Ground-state bootstrap of two coupled Kerr oscillators with two-photon driving

Bosonic modes a and b have, with no cut-off on the number of quanta,
  H = a†²a² − 3a†a − 0.25(a†² + a²) + b†²b² + 2b†b − (b†² + b²) − 0.5(a†²b + b†a²).
Bound its lowest eigenvalue E₀ on both sides.

Bounds, including derived ones, are rounded outwards (lower ones down, upper ones up). Widths and growth factors come from the printed numbers, and keep two significant digits.

Means are taken in a ground state, averaged over a → −a and complex conjugation, so they are real. The equations of motion are
  [a, H] = 2a†a² − a†b − 0.5a† − 3a
  [b, H] = 2b†b² − 0.5a² − 2b† + 2b
Stationarity, ⟨[O, H]⟩ = 0, gives
  O = b: 2⟨b†b²⟩ − 0.5⟨a²⟩ = 0
  O = a²: 4⟨a†a³⟩ − 2⟨a†ab⟩ − 4⟨a²⟩ − ⟨a†a⟩ − ⟨b⟩ − 0.5 = 0
  O = b²: 4⟨b†b³⟩ − ⟨a²b⟩ + 6⟨b²⟩ − 4⟨b†b⟩ − 2 = 0
  O = b†a²: 4⟨a†b†a³⟩ − 2⟨b†²a²b⟩ + 0.5⟨a†²a²⟩ − 2⟨a†b†ab⟩ + 2⟨a²b⟩ − 6⟨b†a²⟩ − ⟨a†ab⟩ − ⟨b†b⟩ − 0.5⟨b⟩ = 0
No operator lowers the ground energy, so ⟨O†[H, O]⟩ ≥ 0:
  O = a: −2⟨a†²a²⟩ + ⟨b†a²⟩ + 0.5⟨a²⟩ + 3⟨a†a⟩ ≥ 0
  O = a†: 2⟨a†²a²⟩ − ⟨b†a²⟩ − 0.5⟨a²⟩ + ⟨a†a⟩ − 3 ≥ 0
  O = b: −2⟨b†²b²⟩ + 0.5⟨b†a²⟩ + 2⟨b²⟩ − 2⟨b†b⟩ ≥ 0
  O = b†: 2⟨b†²b²⟩ − 0.5⟨b†a²⟩ − 2⟨b²⟩ + 6⟨b†b⟩ + 2 ≥ 0
  O = a†a: 2⟨b†a²⟩ + ⟨a²⟩ ≥ 0
  O = a†b: 2⟨a†²b†a²b⟩ − 2⟨a†b†²ab²⟩ + 0.5⟨a†b†a³⟩ − ⟨b†²a²b⟩ − 0.5⟨b†a²b⟩ + 2⟨a†ab²⟩ − ⟨a†b†ab⟩ − 2⟨b†²b²⟩ + 0.5⟨b†a²⟩ + 2⟨b²⟩ − 5⟨b†b⟩ ≥ 0

For a short certificate, H equals −5.25 + v†Gv, where the positive pivots of G's Gaussian elimination show that it is a sum of squares:
  v = (b², a², a†a, a†², b, b†, 1), G = [1, 0, 0, 0, 0, 0, −0.6823; 0, 0.16208, 0.1247, 0, −0.5185, 0.0776, −0.2987; 0, 0.1247, 0.8162, −0.1247, 0.0463, −0.0463, −1.95154; 0, 0, −0.1247, 0.02172, −0.0776, 0.0185, 0.2981; 0, −0.5185, 0.0463, −0.0776, 1.94472, −0.3177, −0.111; 0, 0.0776, −0.0463, 0.0185, −0.3177, 0.05528, 0.111; −0.6823, −0.2987, −1.95154, 0.2981, −0.111, 0.111, 5.15128], pivots ≈ 1.0, 0.16, 0.72, 1.3×10⁻⁴, 0.0088, 0.0011, 0.019
So E₀ ≥ −5.25.

By themselves, squares O†O with O above degree 2 add nothing, since their leading terms can't cancel. They count in the rows that impose both ⟨O†O⟩ ≥ 0 and ⟨O†[H, O]⟩ ≥ 0. The table has the least and greatest ⟨H⟩ that the constraints allow, for all O up to a degree, from exactly checked semidefinite duals. The width between them is relative to 0.768, the best upper bound's gain over the best coherent state, whose energy is about −4.214.

constraints | free moments | lower | upper | width | seconds
squares only | 21 | −5.222 | none | — | 0.04
both, degree 2 | 31 | −5.222 | −1.575 | 4.7 | 0.09
both, degree 3 | 69 | −5.028 | −4.177 | 1.1 | 0.5
both, degree 4 | 127 | −4.981936 | −4.828 | 0.20 | 6
both, degree 5 | 209 | −4.981915660 | −4.981915634 | 3.4×10⁻⁸ | 55

A trial state with 30 oscillator states a mode gives E₀ ≤ −4.981915659. With constraints left out at degree 4, each bound's distance from the opposite end of the best interval, [−4.981915660, −4.981915659], grows by the factor in brackets:

restriction | lower | upper
O above degree 2 only annihilates | −5.101 (×5900) | −1.772 (×21)
O above degree 2 has at most one creation operator | −5.005 (×1100) | −4.208 (×5.0)
no O above degree 2 mixes modes | −5.005 (×1100) | −4.172 (×5.3)
⟨O†[H, O]⟩ ≥ 0 only to degree 3, stationarity kept | −4.981948 (×1.6) | −4.681 (×2.0)
⟨O†O⟩ only to degree 3 | −5.012 (×1500) | −4.676 (×2.0)

With ⟨H⟩ at most the trial state's energy, the constraints bound other means, beside uncertified values.

mean of | certified at degree 4 | an optimum with squares only
a†a | [2.27684, 2.27698] | 2.39
b†b | [0.43556, 0.43560] | 0.52
a†²a² | [3.61202, 3.61249] | 3.63
a†² + a² | [3.06389, 3.06422] | 2.01
a†b†ab | [0.98868, 0.98878] | 1.25

The best coherent state, rounded to a = 1.5 and b = 0.8, gives E₀ ≤ −4.202. On the Fock states |2, 0⟩, |2, 1⟩, |2, 2⟩, |4, 0⟩, |4, 1⟩,
  H = [−4, 0, −√2, −0.5√3, 0; 0, −2, 0, −√3, −0.5√3; −√2, 0, 2, 0, −√6; −0.5√3, −√3, 0, 0, 0; 0, −0.5√3, −√6, 0, 2],
and the vector (1, 0.22, 0.26, 0.27, 0.13) gives E₀ ≤ −4.60. The ratio ⟨a†²a²⟩/⟨a†a⟩² is in [0.6966, 0.6969], so the number distribution is narrower than Poisson's. The covariance of a†a and b†b is negative, in [−0.00318, −0.00292].